Electrons at fillings 1/5, 3/8 and 2/3 of the lowest Landau level, in an inversion layer

Spin-polarized electrons on the infinite plane are confined to the lowest Landau level, with ν particles per flux quantum. Lengths are in magnetic lengths ℓ, and energies in e²/ℓ. The Coulomb law is averaged over a frozen Fang–Howard profile of density ∝ z² exp(−z/0.4). The pair potential v(r) has the transform v̂(k) = (2π/k)(8 + 3.6k + 0.48k²)/(8(1 + 0.4k)³). We bound ε, the least interaction energy per particle less the uniform mean field, in this projected model.

Bounds are rounded outwards: lower ones and their terms down, and upper ones (the trial states' energies) up. Gaps and percentages come from the printed numbers.

The guiding centres Rⱼ have a structure factor s = ⟨|Σⱼ exp(ik·Rⱼ)|²⟩/N ≥ 0, averaged over angles and without the mean density's peak. Write x = k² and [f] = ∫s f exp(−x/2) dx. A particle has on average aₘ = 2ν − 2(−1)ᵐ + [Lₘ] ≥ 0 partners of relative angular momentum m, with Laguerre's Lₘ(x). The statistics make aₘ = 0 for even m. Pairs of holes can't be negative in number either, so aₘ ≥ 8 − 4/ν for odd m. With U = v̂/(4π), ε = ε₀ + [U]/2, where ε₀ = −½∫U exp(−x/2) dx = −0.41155, rounded down. Since s ≥ 0, any W ≤ U has [W] ≤ [U]. A certificate is a W whose moment the constraints bound from below. Interval arithmetic proves each inequality for all x > 0.

Those are the pair constraints. For three-fermion operators O, ⟨O†O + OO†⟩ ≥ 0 gives matrix conditions on the same unknowns. T2 is for a pair with odd m and a hole with angular momentum j about it, up to some m + j. Its diagonal is aₘ/4 + [ψ] ≥ 1, where ψ = 2(i!/(i + l)!) xˡ Lᵢ⁽ˡ⁾(x)² exp(−x/2), i = min(m, j) and l = |m − j|. T1 is for three particles, up to some total angular momentum, and starts with 3a₁ + a₃ ≥ 16 − 16/(3ν).

ν = 1/5.
W = 0.267L₀ + 0.079L₁ + 0.025L₂ + 0.008L₃ = 0.379 − 0.153x + 0.049x²/2 − 0.008x³/6 ≤ U

x | 0.5 | 1 | 1.8 | 4 | 7.6 | 10 | 15
U | 0.4516 | 0.2751 | 0.1758 | 0.0917 | 0.0526 | 0.0411 | 0.0284
W | 0.3085 | 0.2492 | 0.1752 | 0.0737 | 0.0460 | −0.0343 | −0.9035

So [W] = 0.41 − 0.758ν + 0.079a₁ + 0.008a₃, and ε ≥ −0.41155 + 0.12920 = −0.28235.

ν = 3/8.
W = 0.2265L₀ + 0.0534L₁ + 0.014L₂ + 0.0033L₃ = 0.2972 − 0.0913x + 0.0239x²/2 − 0.0033x³/6 ≤ U

x | 0.5 | 1 | 2 | 2.7 | 4 | 8 | 15
U | 0.4516 | 0.2751 | 0.1618 | 0.1271 | 0.0917 | 0.0503 | 0.0284
W | 0.2545 | 0.2173 | 0.1580 | 0.1270 | 0.0880 | 0.0500 | −0.2398

So [W] ≥ 0.15056 + 0.0435a₁ + 0.0033(3a₁ + a₃ − 16/9), and ε ≥ −0.41155 + 0.07528 = −0.33627.

ν = 2/3. Use T2 for m = 1 and j = 2, with ψ = x(2 − x)² exp(−x/2). The optimum with pair constraints alone violates it, with a₁/4 + [ψ] = 0.926.
W = 0.232L₀ + 0.059325L₁ + 0.0115L₂ + 0.0014L₃ + 0.0097ψ = 0.304225 − 0.086525x + 0.0157x²/2 − 0.0014x³/6 + 0.0097ψ ≤ U

x | 0.5 | 1 | 2.4 | 4 | 6.1 | 13.3
U | 0.4516 | 0.2751 | 0.1399 | 0.0917 | 0.0638 | 0.0317
W | 0.2714 | 0.2312 | 0.1397 | 0.0898 | 0.0627 | 0.0144

So [W] ≥ 0.08621 + 0.0545(a₁ − 2) + 0.0006(a₃ − 2) + 0.0097(a₁/4 + [ψ] − 1) + 0.0008(3a₁ + a₃ − 8), and ε ≥ −0.41155 + 0.04310 = −0.36845.

Upper bounds come from Hartree–Fock states. Uniform occupation gives νε₀, and each density wave adds its direct energy less its exchange.

State | ν = 1/5 | ν = 3/8 | ν = 2/3
uniform occupation | −0.0823 | −0.1543 | −0.2743
stripes | −0.2283 (period 5.2) | −0.2851 (period 4.3) | −0.3428 (period 4.4)
triangular Wigner crystal | −0.2608 | −0.3042 | −0.3543 (of holes)
triangular crystal of 2-particle bubbles | −0.1995 | −0.2850 | −0.3409 (of holes)

Optimized lower bounds follow, first from the pair constraints up to a given m, and last with one group of them left out.

Constraints | ν = 1/5 | ν = 3/8 | ν = 2/3 | Time
s ≥ 0 alone | −0.4116 | −0.4116 | −0.4116 | –
m ≤ 1 | −0.3033 | −0.3425 | −0.3727 | 0.08 s
m ≤ 3 | −0.2813 | −0.3382 | −0.3690 | 0.1 s
m ≤ 5 | −0.2757 | −0.3372 | −0.3690 | 0.1 s
m ≤ 7 | −0.2747 | −0.3372 | −0.3690 | 0.1 s
m ≤ 11 | −0.2747 | −0.3365 | −0.3687 | 0.3 s
m ≤ 15 | −0.2746 | −0.3365 | −0.3685 | 0.3 s
m ≤ 19 | −0.2744 | −0.3365 | −0.3685 | 0.3 s
pairs and T1 to 15 | −0.2744 | −0.3354 | −0.3685 | 0.5 s
pairs and T2 to 4 | −0.2744 | −0.3365 | −0.3680 | 0.3 s
pairs and T2 to 10 | −0.2741 | −0.3313 | −0.3661 | 0.8 s
pairs and T1 to 15 and T2 to 16 | −0.2731 | −0.3304 | −0.3653 | 1.9 s
m ≤ 19 without the statistics' zeros | −0.2745 | −0.3379 | −0.3689 | –
m ≤ 19 without aₘ ≥ 0 | −0.3339 | −0.3509 | −0.3685 | –
m ≤ 19 without hole pairs | – | – | −0.3792 | –

With gaps relative to the best trial state's gain over uniform occupation:
At ν = 1/5, −0.2731 ≤ ε ≤ −0.2608 (6.9%); T1 and T2 close 9.6% of the gap that pairs leave.
At ν = 3/8, −0.3304 ≤ ε ≤ −0.3042 (17%); T1 and T2 close 19% of the gap that pairs leave.
At ν = 2/3, −0.3653 ≤ ε ≤ −0.3543 (14%); T1 and T2 close 23% of the gap that pairs leave.

The first amplitudes at the relaxations' optima are uncertified, and 0 means under 0.0005.

m | 1 | 3 | 5 | 7
pseudopotential Vₘ | 0.402 | 0.267 | 0.213 | 0.183
ν = 1/5: aₘ with pair constraints | 0 | 0 | 0 | 0.83
with T1 and T2 | 0 | 0 | 0.35 | 1.11
in the best trial state | 0.01 | 0.17 | 0.71 | 1.38
ν = 3/8: aₘ with pair constraints | 0 | 1.37 | 4.63 | 0.57
with T1 and T2 | 0 | 2.43 | 2.11 | 1.03
in the best trial state | 0.46 | 1.80 | 2.13 | 1.34
ν = 2/3: aₘ with pair constraints | 2.00 | 2.19 | 4.47 | 2.45
with T1 and T2 | 2.00 | 2.76 | 3.12 | 2.57
in the best trial state | 2.14 | 2.70 | 3.04 | 2.76